A wire network of six cells at flux 1/12 per square

· 1 2 3
4 5 5 ·
4 6 · ·

Equal digits mark the unit squares of one cell, and thin wires follow the cells' outlines. With f = 1/12 flux quanta per square, bound the lowest eigenvalue λ of (−i d/ds − a)², where a is the vector potential along a wire and junctions are Kirchhoff. In a superconductor, λ sets the Little–Parks shift of Tc.

Bounds are rounded outwards (lower ones down, upper ones up). Percentages come from the printed bounds.

From the picture's lower left corner, the junctions are at A(2, 3), B(3, 3), C(1, 2), D(2, 2), E(3, 2), F(1, 1), G(2, 1), H(1, 0). A ring of length P whose flux is δ from an integer costs at least (2πδ/P)². Share out each wire's kinetic energy among rings:

cells enclosed | wires | P | flux | level | share | share×level ≥
3 | BE BE′ | 4 | 1/12 | π²/576 | 1/2 | 0.0085
4 | CF CH FH | 6 | 1/6 | π²/324 | 1/4 | 0.0076
6 | FG FH GH | 4 | 1/12 | π²/576 | 1/4 | 0.0042
1, 2 | AB AC BE CD DE | 6 | 1/6 | π²/324 | 1/4 | 0.0076
2, 3 | AB AD BE′ DE | 6 | 1/6 | π²/324 | 1/4 | 0.0076
4, 5 | CD CH DE EG FG FH | 10 | 1/3 | π²/225 | 1/4 | 0.0109
4, 6 | CF CH FG GH | 8 | 1/4 | π²/256 | 1/4 | 0.0096
1, 5, 6 | AC AD CF DE EG FH GH | 10 | 1/3 | π²/225 | 1/4 | 0.0109
1, 2, 3, 5 | AB AC BE′ CF EG FG | 10 | 5/12 | π²/144 | 1/4 | 0.0171
2, 4, 5, 6 | AB AD BE CD CH EG GH | 12 | 1/2 | π²/144 | 1/4 | 0.0171

No wire's shares may exceed 1 in all, and each wire collects share×level from every ring through it. The phase θ is for later.

wire | cells beside it | ℓ | θ = 2πf∫x dy | share used | cost per probability
AB | 2 | 1 | 0 | 1 | 0.0076 + 0.0076 + 0.0171 + 0.0171 = 0.0494
AC | 1 | 2 | −π/6 | 3/4 | 0.0076 + 0.0109 + 0.0171 = 0.0356
AD | 1, 2 | 1 | −π/3 | 3/4 | 0.0076 + 0.0109 + 0.0171 = 0.0356
BE | 2, 3 | 1 | −π/2 | 1 | 0.0085 + 0.0076 + 0.0171 = 0.0332
BE′ | 3 | 3 | −2π/3 | 1 | 0.0085 + 0.0076 + 0.0171 = 0.0332
CD | 1, 5 | 1 | 0 | 3/4 | 0.0076 + 0.0109 + 0.0171 = 0.0356
CF | 4, 5 | 1 | −π/6 | 1 | 0.0076 + 0.0096 + 0.0109 + 0.0171 = 0.0452
CH | 4 | 4 | 0 | 1 | 0.0076 + 0.0109 + 0.0096 + 0.0171 = 0.0452
DE | 2, 5 | 1 | 0 | 1 | 0.0076 + 0.0076 + 0.0109 + 0.0109 = 0.0370
EG | 5 | 2 | −π/2 | 1 | 0.0109 + 0.0109 + 0.0171 + 0.0171 = 0.0560
FG | 5, 6 | 1 | 0 | 1 | 0.0042 + 0.0109 + 0.0096 + 0.0171 = 0.0418
FH | 4, 6 | 1 | −π/6 | 1 | 0.0076 + 0.0042 + 0.0109 + 0.0109 = 0.0336
GH | 6 | 2 | −π/3 | 1 | 0.0042 + 0.0096 + 0.0109 + 0.0171 = 0.0418

The cheapest wire bounds the whole, so λ ≥ 0.0332, set by BE and BE′. From above, London's trial state has constant modulus. If its phase winds (0, 0, 0, 0, 0, 0) times around the cells, its loop currents 2πj obey Kirchhoff's equations, with lengths as resistances and winding − flux as the source:

4j₁ − j₂ − j₅ = −1/12
−j₁ + 4j₂ − j₃ − j₅ = −1/12
−j₂ + 4j₃ = −1/12
6j₄ − j₅ − j₆ = −1/6
−j₁ − j₂ − j₄ + 6j₅ − j₆ = −1/6
−j₄ − j₅ + 4j₆ = −1/12

Thus j ≈ (−0.0506, −0.0577, −0.0352, −0.0460, −0.0614, −0.0477), and Σj×(right side) ≈ 0.03383. Times 4π², over the total length 21, this gives λ ≤ 0.06360. The windings (0, 0, 0, 0, 1, 0) give the next-lowest value, 0.2258.

Solving on each wire gives an exact count. The levels below k² number Σ⌊kℓ/π⌋ plus the negative pivots of the Hermitian matrix with diagonal Σ cot kℓ and off-diagonals −Σexp(iθ)/sin kℓ.

Here every kℓ is below π, so only the pivots count.

k | pivots, A to H | count
0.25 | 9.66, 7.22, 9.75, 7.09, 2.75, 8.37, 3.72, 0.0041 | 0
0.2501 | 9.66, 7.21, 9.74, 7.09, 2.75, 8.37, 3.71, −0.00040 | 1

The count gives 0.062500 ≤ λ ≤ 0.062551. The rings reach 53% of that upper bound, and London's exceeds it by 1.7%.

The three methods at this and other fields:

flux f | rings' bound, best shares | λ | London's bound | windings
1/16 | 0.0200 | 0.0354 to 0.0355 | 0.0358 | (0, 0, 0, 0, 0, 0)
1/12 | 0.0357 | 0.062500 to 0.062551 | 0.0636 | (0, 0, 0, 0, 0, 0)
1/8 | 0.0649 | 0.134 to 0.135 | 0.144 | (0, 0, 0, 0, 0, 0)
3/16 | 0.0867 | 0.176 to 0.177 | 0.196 | (0, 0, 0, 0, 1, 0)
1/4 | 0.122 | 0.233 to 0.234 | 0.271 | (0, 0, 0, 1, 1, 0)
3/8 | 0.0764 | 0.210 to 0.211 | 0.335 | (0, 1, 0, 1, 1, 0)
1/2 | 0.112 | 0.221 to 0.222 | 0.397 | (0, 1, 0, 1, 1, 1)